Diamagnetism and the Landau bound combined

(a) A particle in the plane has H = Π² + V, where Π = p − A and ħ = 2m = 1. The field curl A is B = 2, and V = 4r² − 2r. Enclose its lowest energy E₀ over all angular momenta.
(b) As in (a), with B = 4.

Bounds are rounded outwards (lower ones down, upper ones up). Gaps and percentages come from the rounded numbers as printed.

(a) As [Π₁, Π₂] = iB, Π² − B is a square. By the diamagnetic inequality also Π² ≥ div W − W² for any radial field W, with div W = W′ + W/r. Mixing them in shares θ and 1 − θ gives H ≥ U = V + θB + (1 − θ)(div W − W²).

θ = 1 has U = 4r² − 2r + 2, and
  U − 7/4 = 4r² − 2r + 1/4 = 4(r − 1/4)² ≥ 0
so E₀ ≥ 7/4 = 1.75.

θ = 0 with W = 5r/3 has
  U = 4r² − 2r + (10/3 − 25r²/9) = 11r²/9 − 2r + 10/3
  U − 83/33 = 11r²/9 − 2r + 9/11 = (11/9)(r − 9/11)² ≥ 0
so E₀ ≥ 83/33 > 2.515.

θ = 1/3 with W = 2r has
  U = 4r² − 2r + (1/3)·2 + (2/3)(4 − 4r²) = 4r²/3 − 2r + 10/3
  U − 31/12 = 4r²/3 − 2r + 3/4 = (4/3)(r − 3/4)² ≥ 0
so E₀ ≥ 31/12 > 2.583.

Upper bound. Take A azimuthal, of size r. Radial states see the potential 5r² − 2r. The state ψ = e^(−a²r²/2) has ⟨rⁿ⁺²⟩/⟨rⁿ⟩ = (n + 2)/(2a²) and ⟨r⟩ = √π/(2a), and kinetic energy a². So ⟨H⟩ = a² + 5/a² − √π/a, which has a minimum near a = 1.39, and a = 4/3 gives E₀ ≤ 16/9 + 45/16 − 3√π/4 = 661/144 − 3√π/4 < 3.261.

So 2.583 ≤ E₀ ≤ 3.261, a gap of 28% of ⟨Π²⟩ (2.46). Numerically (uncertified) E₀ ≈ 3.2428. On the same scale the lower bounds 1.750, 2.515 and 2.583 miss it by 61%, 30% and 27%, and the upper by 0.74%.

(b) θ = 1 has U = 4r² − 2r + 4, and
  U − 15/4 = 4r² − 2r + 1/4 = 4(r − 1/4)² ≥ 0
so E₀ ≥ 15/4 = 3.75.

θ = 0 with W = 3r/2 has
  U = 4r² − 2r + (3 − 9r²/4) = 7r²/4 − 2r + 3
  U − 17/7 = 7r²/4 − 2r + 4/7 = (7/4)(r − 4/7)² ≥ 0
so E₀ ≥ 17/7 > 2.428.

θ = 9/10 with W = 4r has
  U = 4r² − 2r + (9/10)·4 + (1/10)(8 − 16r²) = 12r²/5 − 2r + 22/5
  U − 239/60 = 12r²/5 − 2r + 5/12 = (12/5)(r − 5/12)² ≥ 0
so E₀ ≥ 239/60 > 3.983.

Upper bound. Take A azimuthal, of size 2r. Radial states see the potential 8r² − 2r. The state ψ = e^(−a²r²/2) has ⟨rⁿ⁺²⟩/⟨rⁿ⟩ = (n + 2)/(2a²) and ⟨r⟩ = √π/(2a), and kinetic energy a². So ⟨H⟩ = a² + 8/a² − √π/a, which has a minimum near a = 1.60, and a = 5/3 gives E₀ ≤ 25/9 + 72/25 − 3√π/5 = 1273/225 − 3√π/5 < 4.595.

So 3.983 ≤ E₀ ≤ 4.595, a gap of 15% of ⟨Π²⟩ (4.13). Numerically (uncertified) E₀ ≈ 4.5761. On the same scale the lower bounds 3.750, 2.428 and 3.983 miss it by 20%, 52% and 14%, and the upper by 0.46%.